A screened interlayer exciton in a magnetic field

For layers 0.5 apart with screening length r₀ = 10, the attraction is modelled as v = ∫₀^∞ e^(−t) dt/√(r² + 0.25 + 100t²). In excitonic units the relative motion in the continuum plane has H = −½∇² + V, with V = −v + 0.00125r² for equal masses and zero pseudomomentum in a field B = 0.1. Enclose E, the lowest level with angular momentum m = 0.

Bounds are rounded outwards (lower ones down, upper ones up), and coefficients so as to lower each tangent and raise the parabola. Gaps and percentages come from the printed numbers.

Near 0, v ≈ 0.3159, and far out v ≈ 1/r − (801/8)/r³. Since V ≥ −1/r, the Coulomb level with no nodes, n = 1/2, gives E ≥ −1²/(2·0.5²) = −2. V is convex in 1/r, so it lies above its tangent at r = 1.7, −0.11 − 0.1471/r. Hence E ≥ −0.11 − 0.1471²/(2·0.5²) ≥ −0.1533. V is concave in r², so it lies below the parabola −0.1884 + 0.004954r² that touches at r = 3.2. Its frequency is ω = √0.009908, so E ≤ −0.1884 + ω ≤ −0.0888.

The positive function ψ = (r + 3.7)^(2.442) exp(−0.687r) has
  Hψ/ψ = V − 0.2359845 + 0.0135/r + 2.007654/(r + 3.7) − 1.760682/(r + 3.7)².
Interval arithmetic shows that this exceeds −0.117 everywhere, so by Barta's theorem E does too.
Some values, each from the unrounded v:
r | r·v | V | tangent | parabola | Hψ/ψ
0.08 | 0.0252 | −0.315 | −1.95 | −0.188 | 0.0260
0.3 | 0.0904 | −0.301 | −0.600 | −0.188 | −0.100
0.7 | 0.185 | −0.264 | −0.320 | −0.186 | −0.116
1 | 0.241 | −0.240 | −0.257 | −0.183 | −0.115
2 | 0.374 | −0.182 | −0.184 | −0.169 | −0.113
3 | 0.466 | −0.144 | −0.159 | −0.144 | −0.115
4 | 0.536 | −0.114 | −0.147 | −0.109 | −0.115
7 | 0.672 | −0.0348 | −0.131 | 0.0543 | −0.0966
10 | 0.754 | 0.0496 | −0.125 | 0.307 | −0.0479

Temple's E ≥ ⟨H⟩ − variance/(ρ − ⟨H⟩) needs a floor ρ under all but one level of m = 0. The tangent at r = 4.3, with n = 3/2, gives 0.0121 − 0.5065²/(2·1.5²) ≥ −0.045. Counting nodes in a staircase below V gives ρ = 0.031. The trial φ = (1 + 0.53r)exp(−0.53r) has Hφ = (0.2809 − 0.0744385r)exp(−0.53r) + Vφ, so ⟨H⟩ ≈ 0.04682 − 0.17328 + 0.01483 = −0.11163, the first term being kinetic, with variance 2.16e-4. Subtracting 2.16e-4/0.143 gives E ≥ −0.1132.

Lehmann's and Ritz's bounds from (1 + αr)exp(−αr), with a geometric sequence of α chosen afresh in each row. The moments (uncertified) are Ritz's, and the variance is that of the mixture with the highest Temple bound. Gaps are relative to the last ⟨v⟩.
functions | first α | ratio | ⟨r⟩ | ⟨v⟩ | variance | lower | upper | gap/⟨v⟩ | seconds, given the α
1 | 0.53 | – | 2.94 | 0.173 | 2.2e-4 | −0.1132 | −0.1116 | 0.0091 | 0.2
2 | 0.63 | 1.2 | 2.84 | 0.175 | 4.1e-5 | −0.11258 | −0.11228 | 0.0017 | 0.03
3 | 0.46 | 1.2 | 2.81 | 0.175 | 2.5e-5 | −0.112467 | −0.112404 | 3.6e-4 | 0.04
5 | 0.6 | 1.2 | 2.81 | 0.175 | 1.7e-6 | −0.1124311 | −0.1124264 | 2.7e-5 | 0.05
8 | 0.5 | 1.2 | 2.81 | 0.175 | 1.2e-8 | −0.112427403 | −0.112427337 | 3.8e-7 | 0.08

So −0.112427403 ≤ E ≤ −0.112427337. Half of the variance comes from r < 7.0 with one function, and from r < 6.0 with 8. Relative to ⟨v⟩, the earlier lower bounds fall short of the best upper one by 1080% (Coulomb), 23% (tangent) and 2.6% (Barta).

Some low levels:
m, level | tangent | parabola | lower | upper
0, 1 | −0.1533 | −0.0888 | −0.11243 | −0.11242
1, 1 | −0.045 | −0.0077 | −0.01912 | −0.01910
0, 2 | −0.045 | 0.0572 | 0.03344 | 0.03345
2, 1 | 0.025 | 0.0572 | 0.05016 | 0.05017
1, 2 | 0.025 | 0.1166 | 0.09905 | 0.09907
0, 3 | 0.025 | 0.1733 | 0.14958 | 0.14969
So 2p lies at least 0.0525 below 2s.